A sum of squares for the Ising model in a tilted field on an infinite comb

Each site has a spin ½ with Pauli matrices X, Y, Z, and a string is a product of these. H is the sum of h over all shifts of the site numbers by multiples of 2. Enclose the ground-state energy per cell, e₀, for
  (a) h = −3Z₁Z₂ − Z₁Z₃ − 2X₁ − 2X₂ − Z₁ − Z₂
  (b) h = Z₁Z₂ + Z₁Z₃ − 2X₁ − 5X₂ − Z₁ − 2Z₂
  (c) h = 2Z₁Z₂ + 2Z₁Z₃ − 2X₁ − 2X₂ − Z₁ − Z₂

Bounds are rounded outwards (lower ones down, upper ones up). Unless stated otherwise, percentages come from the rounded numbers as printed.

(a) Giving each term its own lowest eigenvalue, e₀ ≥ −10. The aim is to write the energy as a constant plus squares A†A, whose means cannot be negative. H is unchanged by shifts. Average the ground state over them, and write ≃ between operators that then have equal means. In A†A, two strings with real coefficients leave a cross term only if they commute, and a relative factor i reverses that. Take
  A₁ = 6 − 2X₃ + 3iY₂ − 6Z₂Z₃
    A₁†A₁ = 85 − 24X₃ − 72Z₂Z₃ − 36X₂Z₃ ≃ 85 − 24X₁ − 72Z₂Z₃ − 36X₂Z₃
  A₂ = 2 − 10Z₁Z₂ + 4Z₁ + 2Z₂ − 4iY₂ + 7iZ₁Y₂
    A₂†A₂ = 189 − 24Z₁Z₂ − 80Z₁ − 72Z₂ + 108Z₁X₂ − 156X₂
  A₃ = 3X₂ − 9Z₁ + 6Z₂ + 2Z₃ + 4iY₁
    A₃†A₃ = 146 − 54Z₁X₂ + 12X₂Z₃ − 108Z₁Z₂ − 36Z₁Z₃ − 72X₁ + 24Z₂Z₃
Let W = 2A₁†A₁ + 3A₂†A₂ + 6A₃†A₃, and compare it with the energy term by term:
operator | coefficient in W | in 240h
Z₁Z₂ | 3·(−24) + 6·(−108) = −720 | −720
Z₁Z₃ | 6·(−36) = −216 | −240
X₁ | 2·(−24) + 6·(−72) = −480 | −480
X₂ | 3·(−156) = −468 | −480
Z₁ | 3·(−80) = −240 | −240
Z₂ | 3·(−72) = −216 | −240
Z₂Z₃ | 2·(−72) + 6·24 = 0 | 0
X₂Z₃ | 2·(−36) + 6·12 = 0 | 0
Z₁X₂ | 3·108 + 6·(−54) = 0 | 0
1 | 2·85 + 3·189 + 6·146 = 1613 | 0
So 240h ≃ W − 1613 − 24Z₁Z₃ − 12X₂ − 24Z₂. As ⟨W⟩ ≥ 0 and no string's mean exceeds 1 in size, e₀ ≥ (−1613 − 24 − 12 − 24)/240 = −1673/240 ≥ −6.9709.

For an upper bound, take these blocks side by side (unnormalized, with Z = 1 on ↑), repeated every two sites:
  6|↑⟩ + |↓⟩ on site 1, with ⟨X₁⟩ = 12/37, ⟨Z₁⟩ = 35/37
  4|↑⟩ + |↓⟩ on site 2, with ⟨X₂⟩ = 8/17, ⟨Z₂⟩ = 15/17
A term's mean is the product of its parts' means in the blocks. This gives ⟨h⟩ = −3·(35/37)·(15/17) − (35/37)·(35/37) − 2·(12/37) − 2·(8/17) − 35/37 − 15/17 ≤ −6.8169.

Hence −6.9709 ≤ e₀ ≤ −6.8169, a gap of 2.3% of the trial energy's depth below the spectrum's mean (at 0). A ring of 12 sites gives −6.843 (uncertified). Of the unrounded lower bound's slack in that ring, in shares rounded to add up, the squares in turn hold 14%, 22%, 22%, and the leftover terms 42%.

(b) Term by term, e₀ ≥ −12. Average as before. Take
  A₁ = 3 − 3X₁ − Z₁Z₅
    A₁² = 19 − 18X₁ − 6Z₁Z₅
  A₂ = 9 + 2Z₁Z₃ + 3Z₃Z₅ − 8X₃ − 2Z₃
    A₂² = 162 + 36Z₁Z₃ + 54Z₃Z₅ − 144X₃ − 36Z₃ + 12Z₁Z₅ − 8Z₁ − 12Z₅ ≃ 162 + 90Z₁Z₃ − 144X₁ − 56Z₁ + 12Z₁Z₅
  A₃ = 5 + Z₁Z₂ − 5X₂ − 2Z₂
    A₃² = 55 + 10Z₁Z₂ − 50X₂ − 20Z₂ − 4Z₁
Let W = 2A₁² + A₂² + 9A₃²:
operator | in W | in 90h
Z₁Z₂ | 9·10 = 90 | 90
Z₁Z₃ | 90 | 90
X₁ | 2·(−18) − 144 = −180 | −180
X₂ | 9·(−50) = −450 | −450
Z₁ | −56 + 9·(−4) = −92 | −90
Z₂ | 9·(−20) = −180 | −180
Z₁Z₅ | 2·(−6) + 12 = 0 | 0
1 | 2·19 + 162 + 9·55 = 695 | 0
So 90h ≃ W − 695 + 2Z₁. Thus e₀ ≥ (−695 − 2)/90 = −697/90 ≥ −7.7445.

For an upper bound, take the state, repeated every two sites:
  5|↑↑⟩ + 4|↑↓⟩ + 5|↓↑⟩ + 3|↓↓⟩ on sites 1 and 2, with ⟨X₁⟩ = 74/75, ⟨Z₁⟩ = 7/75, ⟨X₂⟩ = 14/15, ⟨Z₂⟩ = 1/3, ⟨Z₁Z₂⟩ = −7/75
This gives ⟨h⟩ = −7/75 + (7/75)·(7/75) − 2·(74/75) − 5·(14/15) − 7/75 − 2·(1/3) ≤ −7.4846.

Hence −7.7445 ≤ e₀ ≤ −7.4846, a gap of 3.5% of the trial energy's depth below the spectrum's mean (at 0). A ring of 12 sites gives −7.615. The squares hold 30%, 23%, 28%, and the leftover terms 19%.

(c) Term by term, e₀ ≥ −10. Average as before. Take
  A₁ = 9 + 8Z₃Z₅ − 7X₃ − iY₃ + iY₁Z₃ + 2iY₃Z₄ − iZ₃Y₅
    A₁†A₁ = 201 + 144Z₃Z₅ − 126X₃ − 16X₃Z₅ + 32X₃Z₄Z₅ − 16X₅ − 14Z₃ − 14Y₁Y₃ + 28Z₃Z₄ + 14Y₃Y₅ − 4Z₄ − 2Y₁Y₅ ≃ 201 + 144Z₁Z₃ − 142X₁ − 16X₁Z₃ + 32X₁Z₂Z₃ − 14Z₁ + 28Z₁Z₂ − 4Z₂ − 2Y₁Y₅
  A₂ = 1 + 4Z₁Z₂ + 2X₂ − 2Z₁ − Z₂ − 4iZ₁Y₂ − iY₁Z₃
    A₂†A₂ = 43 + 28Z₁Z₂ − 28X₂ − 12Z₁ − 18Z₂ − 8X₁Z₂Z₃ + 4X₁Z₃
Let W = A₁†A₁ + 4A₂†A₂:
operator | in W | in 72h
Z₁Z₂ | 28 + 4·28 = 140 | 144
Z₁Z₃ | 144 | 144
X₁ | −142 | −144
X₂ | 4·(−28) = −112 | −144
Z₁ | −14 + 4·(−12) = −62 | −72
Z₂ | −4 + 4·(−18) = −76 | −72
X₁Z₃ | −16 + 4·4 = 0 | 0
X₁Z₂Z₃ | 32 + 4·(−8) = 0 | 0
Y₁Y₅ | −2 | 0
1 | 201 + 4·43 = 373 | 0
So 72h ≃ W − 373 + 4Z₁Z₂ − 2X₁ − 32X₂ − 10Z₁ + 4Z₂ + 2Y₁Y₅. Thus e₀ ≥ (−373 − 4 − 2 − 32 − 10 − 4 − 2)/72 = −427/72 ≥ −5.9306.

For an upper bound, take these blocks side by side, repeated every four sites:
  |↑↑⟩ + |↑↓⟩ + 6|↓↑⟩ + 2|↓↓⟩ on sites 1 and 2, with ⟨X₁⟩ = 8/21, ⟨Z₁⟩ = −19/21, ⟨X₂⟩ = 13/21, ⟨Z₂⟩ = 16/21, ⟨Z₁Z₂⟩ = −16/21
  4|↑↑⟩ + 6|↑↓⟩ + |↓↑⟩ + |↓↓⟩ on sites 3 and 4, with ⟨X₃⟩ = 10/27, ⟨Z₃⟩ = ⟨X₄⟩ = 25/27, ⟨Z₄⟩ = ⟨Z₃Z₄⟩ = −10/27
The terms of h and of its shift by 2 give e₀ ≤ [2·(−16/21) + 2·(−19/21)·(25/27) − 2·(8/21) − 2·(13/21) + 19/21 − 16/21 + 2·(−10/27) + 2·(25/27)·(−19/21) − 2·(10/27) − 2·(25/27) − 25/27 + 10/27]/2 = −3011/567 ≤ −5.3104.

Hence −5.9306 ≤ e₀ ≤ −5.3104, a gap of 12% of the trial energy's depth below the spectrum's mean (at 0). A ring of 12 sites gives −5.359. The squares hold 25%, 10%, and the leftover terms 65%.